Two electrons in a plane in a cavity of radius 6: a lower bound from the local energy, built term by term

Electrons 1 and 2 move in the xy plane around a fixed centre. Their distances from it are a and b, and from each other u, and ∇ acts on the coordinates of both. A hard wall confines them to a ≤ 6 and b ≤ 6. E is the ground-state energy. In atomic units
  H = −∇²/2 + V, with V = 1/u.
A large variational calculation gives E ≈ 0.444818 (computed). The task is to prove a lower bound without a basis set.

The configurations are |a − b| ≤ u ≤ a + b, with a ≤ 6 and b ≤ 6. The cosines of the triangle's angles at 1, 2 and the centre are c₁ = (a² + u² − b²)/(2au), c₂ = (b² + u² − a²)/(2bu) and c = (a² + b² − u²)/(2ab). The lowest state is unique and has no nodes, so it is a function of a, b and u that is symmetric in a and b. With Δ = ∇²,
  |∇a|² = 1, |∇b|² = 1, |∇u|² = 2, ∇a·∇b = 0, ∇a·∇u = c₁, ∇b·∇u = c₂, Δa = 1/a, Δb = 1/b, Δu = 2/u.

The local energy of φ = exp(−S) is
  W = Hφ/φ = V + ΔS/2 − |∇S|²/2.
For any state ψ of this form, integration by parts gives ⟨ψ|H − W|ψ⟩ = ∫|∇ψ − ψ∇φ/φ|²/2 ≥ 0, so E ≥ inf W (Barta's inequality). Here S must be finite inside the region. It may have cusps, but no kink across a surface, which would add a delta function to W. W is concave in the coefficients of S, so optimizing them is a convex problem with one constraint for each configuration, and only a few constraints are active. Adding a multiple of f to S changes W at the rate Δf/2 − ∇S·∇f. It can raise the best bound by at most its coefficient times the sum of these rates, weighted by the active constraints' Lagrange multipliers. Limits are for ε → 0⁺. Where W diverges, the constraint is that its leading coefficient is not negative, and the rates are those of that coefficient. The rates use the printed coefficients. Multipliers and optimized values are only computed. The multipliers add up to 1, apart from those where W diverges, and negligible ones are left out. “Proved” means that W ≥ the bound, with its denominators cleared, was verified rigorously for all configurations by Bernstein subdivision. Proved bounds are rounded down, and the gaps and their percentages come from the bounds and E as printed.

Start with S = αu + β(ln(36 − a²) + ln(36 − b²)), for which
  W = (α + 1)/u − α² − 2β/(36 − a²) + 2αβac₁/(36 − a²) − 2(β² + β)a²/(36 − a²)² − 2β/(36 − b²) + 2αβbc₂/(36 − b²) − 2(β² + β)b²/(36 − b²)².
With β = −1 and α = −0.1, E ≥ 0.332 is proved, which leaves a gap of 0.11 to the computed E.
At the optimum, the active constraints are:
  (1) a = 2.83, b = 2.83, u = 5.66 (in line on opposite sides of the centre): multiplier 1
  (2) a = 6 − ε, b = 6 − ε, u = 2 (both at the wall, 19° apart as seen from the centre): ε²W → −β² − β, multiplier 0.15
Constraint (1) lies on a = b, u = 2b, where
  W = (α + 1)/(2b) − 4β/(36 − b²) − 4βb²/(36 − b²)² − (α − 2βb/(36 − b²))².

Each new term comes from a scan of simple ones, with constants sized from the variational wave function. Every candidate in turn is added, with all the coefficients roughly optimized, and one is picked by how much of the gap it closes, with a penalty for a long Δf. The other candidates shown are sampled afterwards, favouring those that gain, but leaving out any that beat it or nearly tie. Pairs of the candidates shown are tried too, though some may be skipped. A pair is kept only if it looks clearly better than those tried that include the term picked and have no tiny coefficient. The search also tries dropping a term that it added earlier, or changing any constant in it. These tries are reported only when they are adopted.

Round 1. About 120 candidates are tried for a term γf, including these:
  f = 1/(20 + a + b), Δf = −1/(a(20 + a + b)²) − 1/(b(20 + a + b)²) + 4/(20 + a + b)³. It makes εW → −γ/968 at a = 2 + ε, b = ε, u = 2, so γ ≤ 0.
  f = (a − b)²/(20 + a + b)², Δf = 2(a − b)/(a(20 + a + b)²) − 2(a − b)/(b(20 + a + b)²) + 4/(20 + a + b)² − 2(a − b)²/(a(20 + a + b)³) − 2(a − b)²/(b(20 + a + b)³) + 12(a − b)²/(20 + a + b)⁴. It makes εW → −6γ/1331 at a = 2 + ε, b = ε, u = 2, so on its own it needs γ ≤ 0.
  f = a² + b², Δf = 8.
  f = a⁴ + b⁴, Δf = 16a² + 16b².
  f = au + bu, Δf = 2a/u + u/a + 2b/u + u/b + 2c₁ + 2c₂. It makes εW → γ at a = 2 + ε, b = ε, u = 2, so on its own it needs γ ≥ 0.
  f = ab/(20 + a + b), Δf = a/(b(20 + a + b)) + b/(a(20 + a + b)) − 3a/(20 + a + b)² − 3b/(20 + a + b)² + 4ab/(20 + a + b)³. It makes εW → γ/22 at a = 2 + ε, b = ε, u = 2, so on its own it needs γ ≥ 0.
The rates are left out, because not all their weighted sums are reliable.
With all the coefficients optimized again:
  f | best γ | bound
  1/(20 + a + b) | −75 | 0.343
  (a − b)²/(20 + a + b)² | no gain (meaning under about 1% of what is left to gain)
  a² + b² | 0.019 | 0.389
  a⁴ + b⁴ | 0.00047 | 0.367
  au + bu | 0.022 | 0.388
  ab/(20 + a + b) | 1.1 | 0.343
Some of their pairs, including the one that looked best, as γf + δg:
  f | g | best γ, δ | bound
  au + bu | ab/(20 + a + b) | 0.025, −0.49 | 0.397
  (a − b)²/(20 + a + b)² | au + bu | 4.5, 0.023 | 0.401
  a² + b² | au + bu | 0.0092, 0.014 | 0.390
  a² + b² | a⁴ + b⁴ | 0.019, 0.000024 | 0.391
Keep (a − b)²/(20 + a + b)² and au + bu, so that S = αu + β(ln(36 − a²) + ln(36 − b²)) + γ(a − b)²/(20 + a + b)² + δ(au + bu).
With δ = 0.023, γ = 4.6, β = −1 and α = −0.386, E ≥ 0.399 is proved, which leaves a gap of 0.046.
At the optimum, the active constraints are:
  (1) a = 3.2, b = 3.2, u = 4.9 (100° apart as seen from the centre): multiplier 0.98
  (2) a = 5.58, b = 5.58, u = 11.16 (in line on opposite sides of the centre): multiplier 0.02
  (3) a = 0.033 + ε, b = ε, u = 0.033 (electron 2 at the centre, in line on the same side of the centre): the coefficient of 1/ε in W, multiplier 35
Constraint (1) lies on a = b, where
  W = (α + 1)/u + 2δb/u + 2δu/b + 2γ/(20 + 2b)² − 4β/(36 − b²) − 4βb²/(36 − b²)² − (4b² − u²)(α + 2δb)²/(4b²) − (0.5αu/b + 2δu − 2βb/(36 − b²))².

Round 2. About 120 candidates are tried for a term ηf, including these:
  f = ln(20 + a + b), Δf = 1/(a(20 + a + b)) + 1/(b(20 + a + b)) − 2/(20 + a + b)².
  f = ln(1 + a) + ln(1 + b), Δf = 1/(a(1 + a)) − 1/(1 + a)² + 1/(b(1 + b)) − 1/(1 + b)².
  f = ln(2 + u), Δf = 2/(u(2 + u)) − 2/(2 + u)².
  f = (a − b)²/(20 + a + b), Δf = 2(a − b)/(a(20 + a + b)) − 2(a − b)/(b(20 + a + b)) + 4/(20 + a + b) − (a − b)²/(a(20 + a + b)²) − (a − b)²/(b(20 + a + b)²) + 4(a − b)²/(20 + a + b)³.
  f = au/(3 + a + b + u) + bu/(3 + a + b + u).
One more from the sample is left out, because its weighted sum of rates is unreliable.
With all the coefficients optimized again:
  f | rates at (1), (2), (3) | weighted sum | best η | bound
  ln(20 + a + b) | −0.0031, −0.15, 0.025 | 0.87 | 0.14 | 0.401
  ln(1 + a) + ln(1 + b) | −0.067, −0.73, 0.5 | 17 | 0.043 | 0.402
  ln(2 + u) | −0.0024, −0.37, 0 | −0.0098 | −0.96 | 0.408
  (a − b)²/(20 + a + b) | 0.0758, 0.0642, −0.00165 | 0.018 | 2.3 | 0.416
  au/(3 + a + b + u) + bu/(3 + a + b + u) | 0.017, −2.3, 0.0053 | 0.16 | 0.0064 | 0.401
Keep (a − b)²/(20 + a + b), so that S = αu + β(ln(36 − a²) + ln(36 − b²)) + γ(a − b)²/(20 + a + b)² + δ(au + bu) + η(a − b)²/(20 + a + b).
With η = 2, δ = 0.022, γ = −43.1, β = −1 and α = −0.362, E ≥ 0.414 is proved, which leaves a gap of 0.031.
At the optimum, the active constraints are:
  (1) a = 2.9, b = 2.8, u = 4.7 (111° apart as seen from the centre): multiplier 0.73
  (2) a = 4.63, b = 0.63, u = 4 (in line on the same side of the centre): multiplier 0.25
  (3) a = 5.55, b = 5.55, u = 11.1 (in line on opposite sides of the centre): multiplier 0.02

Round 3. About 110 candidates are tried for a term ζf, including these:
  f = b(a − u)/(3 + a + u) + a(b − u)/(3 + b + u).
  f = au/(a + b + u) + bu/(a + b + u), Δf = (2a³b − 2a³u + 4a²b² − 2a²bu + 2a²u² + 2ab³ − 2ab²u + au³ − 2b³u + 2b²u² + bu³)/(abu(a + b + u)²).
  f = u²/(2 + u), Δf = 8/(2 + u) − 10u/(2 + u)² + 4u²/(2 + u)³.
  f = u²/(20 + u), Δf = 8/(20 + u) − 10u/(20 + u)² + 4u²/(20 + u)³.
With all the coefficients optimized again:
  f | rates at (1), (2), (3) | weighted sum | best ζ | bound
  b(a − u)/(3 + a + u) + a(b − u)/(3 + b + u) | −0.18, 0.73, 1.4 | 0.079 | 0.12 | 0.4212
  au/(a + b + u) + bu/(a + b + u) | 0.061, −0.13, −2.2 | −0.032 | no gain
  u²/(2 + u) | 0.19, −0.0020, −4.3 | 0.052 | 0.70 | 0.4286
  u²/(20 + u) | 0.11, 0.044, −2.6 | 0.039 | 0.32 | 0.4209
Keep u²/(2 + u), so that S = αu + β(ln(36 − a²) + ln(36 − b²)) + γ(a − b)²/(20 + a + b)² + δ(au + bu) + η(a − b)²/(20 + a + b) + ζu²/(2 + u).
With ζ = 0.7, η = 2.1, δ = 0.0197, γ = −44.6, β = −1 and α = −1, E ≥ 0.4278 is proved, which leaves a gap of 0.017.
At the optimum, the active constraints are:
  (1) a = 2.63, b = 2.63, u = 4.55 (120° apart as seen from the centre): multiplier 0.69
  (2) a = 4.43, b = 0.46, u = 3.97 (in line on the same side of the centre): multiplier 0.15
  (3) a = 5.14, b = 2.4, u = 7.54 (in line on opposite sides of the centre): multiplier 0.1
  (4) a = 5.1, b = 5.1, u = 10.2 (in line on opposite sides of the centre): multiplier 0.06
  (5) a = 6 − ε, b = 2 − ε, u = 4 (electron 1 at the wall, in line on the same side of the centre): ε²W → −β²/2 − β/2, multiplier 0.07
  (6) a = ε, b = ε, u = ε (both at the centre, 60° apart as seen from the centre): εW → α + 1, multiplier 0.015

Round 4. About 110 candidates are tried for a term κf, including these:
  f = ln(30 + a²) + ln(30 + b²), Δf = 4/(30 + a²) − 4a²/(30 + a²)² + 4/(30 + b²) − 4b²/(30 + b²)².
  f = a² + b².
  f = u²/(a + b), Δf = 8/(a + b) − u²/(a(a + b)²) − u²/(b(a + b)²) − 4u(c₁ + c₂)/(a + b)² + 4u²/(a + b)³.
  f = (b − u)/(10 + a) + (a − u)/(10 + b), Δf = 1/(b(10 + a)) − 2/(u(10 + a)) − (b − u)/(a(10 + a)²) + 2c₁/(10 + a)² + 2(b − u)/(10 + a)³ + 1/(a(10 + b)) − 2/(u(10 + b)) − (a − u)/(b(10 + b)²) + 2c₂/(10 + b)² + 2(a − u)/(10 + b)³.
  f = ab/(30 + a + b + u), Δf = a/(b(30 + a + b + u)) + b/(a(30 + a + b + u)) − a(3 + 2c₂)/(30 + a + b + u)² − 2ab/(u(30 + a + b + u)²) − b(3 + 2c₁)/(30 + a + b + u)² + 4ab(2 + c₁ + c₂)/(30 + a + b + u)³.
  f = ln(10 + a²) + ln(10 + b²), Δf = 4/(10 + a²) − 4a²/(10 + a²)² + 4/(10 + b²) − 4b²/(10 + b²)².
One more from the sample is left out, because its weighted sum of rates is unreliable.
With all the coefficients optimized again:
  f | rates at (1), (2), (3), (4), (5), (6) | weighted sum | best κ | bound
  ln(30 + a²) + ln(30 + b²) | 0.075, −0.0043, −0.15, −0.36, 0, 0 | 0.015 | 0.14 | 0.4298
  a² + b² | 3.54, −0.491, −7.98, −18.5, 0, 0 | 0.46 | 0.0075 | 0.4315
  u²/(a + b) | 0.35, 0.58, −1.2, −2.2, 0, 1.5 | 0.099 | no gain
  (b − u)/(10 + a) + (a − u)/(10 + b) | −0.0080, −0.013, 0.068, 0.11, 0, −0.1 | 0.0044 | no gain
  ab/(30 + a + b + u) | 0.011, 0.081, −0.031, −0.17, 0, 0 | 0.0064 | 0.40 | 0.4304
  ln(10 + a²) + ln(10 + b²) | 0.11, 0.044, −0.24, −0.59, 0, 0 | 0.023 | 0.030 | 0.4290
Keep a² + b², so that S = αu + β(ln(36 − a²) + ln(36 − b²)) + γ(a − b)²/(20 + a + b)² + δ(au + bu) + η(a − b)²/(20 + a + b) + ζu²/(2 + u) + κ(a² + b²).
With κ = 0.008, ζ = 0.7, η = 1.8, δ = 0.0157, γ = −38.7, β = −1 and α = −1, E ≥ 0.4311 is proved, which leaves a gap of 0.014.
At the optimum, the active constraints are:
  (1) a = 3.18, b = 3.18, u = 4.94 (102° apart as seen from the centre): multiplier 0.794
  (2) a = 4.55, b = 0.48, u = 4.07 (in line on the same side of the centre): multiplier 0.13
  (3) a = 5.43, b = 2.34, u = 7.77 (in line on opposite sides of the centre): multiplier 0.07
  (4) a = 5.4, b = 5.4, u = 10.8 (in line on opposite sides of the centre): multiplier 0.006
  (5) a = 6 − ε, b = 2 − ε, u = 4 (electron 1 at the wall, in line on the same side of the centre): ε²W → −β²/2 − β/2, multiplier 0.025
  (6) a = ε, b = ε, u = ε (both at the centre, 60° apart as seen from the centre): εW → α + 1, multiplier 0.02

Round 5. Try other constants in the term u²/(2 + u), written as u²/(k + u):
  k = 5: 0.4364
  k = 10: 0.4343
Keep k = 5, so that S = αu + β(ln(36 − a²) + ln(36 − b²)) + γ(a − b)²/(20 + a + b)² + δ(au + bu) + η(a − b)²/(20 + a + b) + ζu²/(5 + u) + κ(a² + b²).
With κ = 0.017, ζ = 0.63, η = 1.4, δ = 0.0056, γ = −31.5, β = −0.999 and α = −0.78, E ≥ 0.4361 is proved, which leaves a gap of 0.0087.
At the optimum, the active constraints are:
  (1) a = 3.68, b = 3.68, u = 5.75 (103° apart as seen from the centre): multiplier 0.50994
  (2) a = 4.83, b = 2.16, u = 6.99 (in line on opposite sides of the centre): multiplier 0.26
  (3) a = 1.6, b = 1.6, u = 2.5 (103° apart as seen from the centre): multiplier 0.23
  (4) a = 5.97, b = 5.97, u = 0.3 (3° apart as seen from the centre): multiplier 0.00006
  (5) a = 6 − ε + 0.006ε², b = 0.006ε², u = 6 − ε (electron 2 at the centre, electron 1 at the wall, in line on the same side of the centre): ε²W → −β²/2 − β/2 − 4000γ/2197 + 500δ − 7250η/169, multiplier 0.00068

Round 6. About 100 candidates are tried for a term νf, including these:
  f = ln(10 + u²), Δf = 80/(10 + u²)².
  f = ln(50 + a² + b²), Δf = 8/(50 + a² + b²) − 4a²/(50 + a² + b²)² − 4b²/(50 + a² + b²)².
  f = ln(30 + u²), Δf = 8/(30 + u²) − 8u²/(30 + u²)².
  f = (a − b)²/(20 + u), Δf = 2(a − b)/(a(20 + u)) − 2(a − b)/(b(20 + u)) + 4/(20 + u) − 2(a − b)²/(u(20 + u)²) + 4(a − b)(c₂ − c₁)/(20 + u)² + 4(a − b)²/(20 + u)³.
  f = (b − u)²/(10 + a)² + (a − u)²/(10 + b)².
  f = a²u + b²u, Δf = 2a²/u + 2b²/u + 8u + 4ac₁ + 4bc₂.
With all the coefficients optimized again:
  f | rates at (1), (2), (3), (4), (5) | weighted sum | best ν | bound
  ln(10 + u²) | −0.050, −0.18, 0.33, 0.37, 0 | 0.0036 | no gain
  ln(50 + a² + b²) | −0.013, −0.057, 0.088, −6.6, 0 | −0.0016 | no gain
  ln(30 + u²) | −0.019, −0.12, 0.17, 0.12, 0 | −0.0018 | −0.11 | 0.4366
  (a − b)²/(20 + u) | 0.0777, −0.104, 0.0889, 0.0985, −38.5 | 0.0069 | 0.28 | 0.4380
  (b − u)²/(10 + a)² + (a − u)²/(10 + b)² | 0.015, −0.026, 0.030, −2.1, −3.9 | 0.0050 | 0.25 | 0.4372
  a²u + b²u | 7.2, −30, 22, −28, 0 | 0.93 | 0.00014 | 0.4365
Keep (a − b)²/(20 + u), so that S = αu + β(ln(36 − a²) + ln(36 − b²)) + γ(a − b)²/(20 + a + b)² + δ(au + bu) + η(a − b)²/(20 + a + b) + ζu²/(5 + u) + κ(a² + b²) + ν(a − b)²/(20 + u).
With ν = 0.3, κ = 0.018, ζ = 0.64, η = 0.93, δ = 0.005, γ = −26.9, β = −0.998 and α = −0.788, E ≥ 0.4376 is proved, which leaves a gap of 0.0072.

In all, S = −0.788u − 0.998(ln(36 − a²) + ln(36 − b²)) − 26.9(a − b)²/(20 + a + b)² + 0.005(au + bu) + 0.93(a − b)²/(20 + a + b) + 0.64u²/(5 + u) + 0.018(a² + b²) + 0.3(a − b)²/(20 + u)
gives E ≥ 0.4376. The gap is 6.4% of the first one. Optimized, all the terms give 0.4380, and leaving out one that was added earlier would give:
  without (a − b)²/(20 + a + b)²: 0.425
  without au + bu: 0.4314
  without (a − b)²/(20 + a + b): 0.4320
  without u²/(5 + u): 0.418
  without a² + b²: 0.4272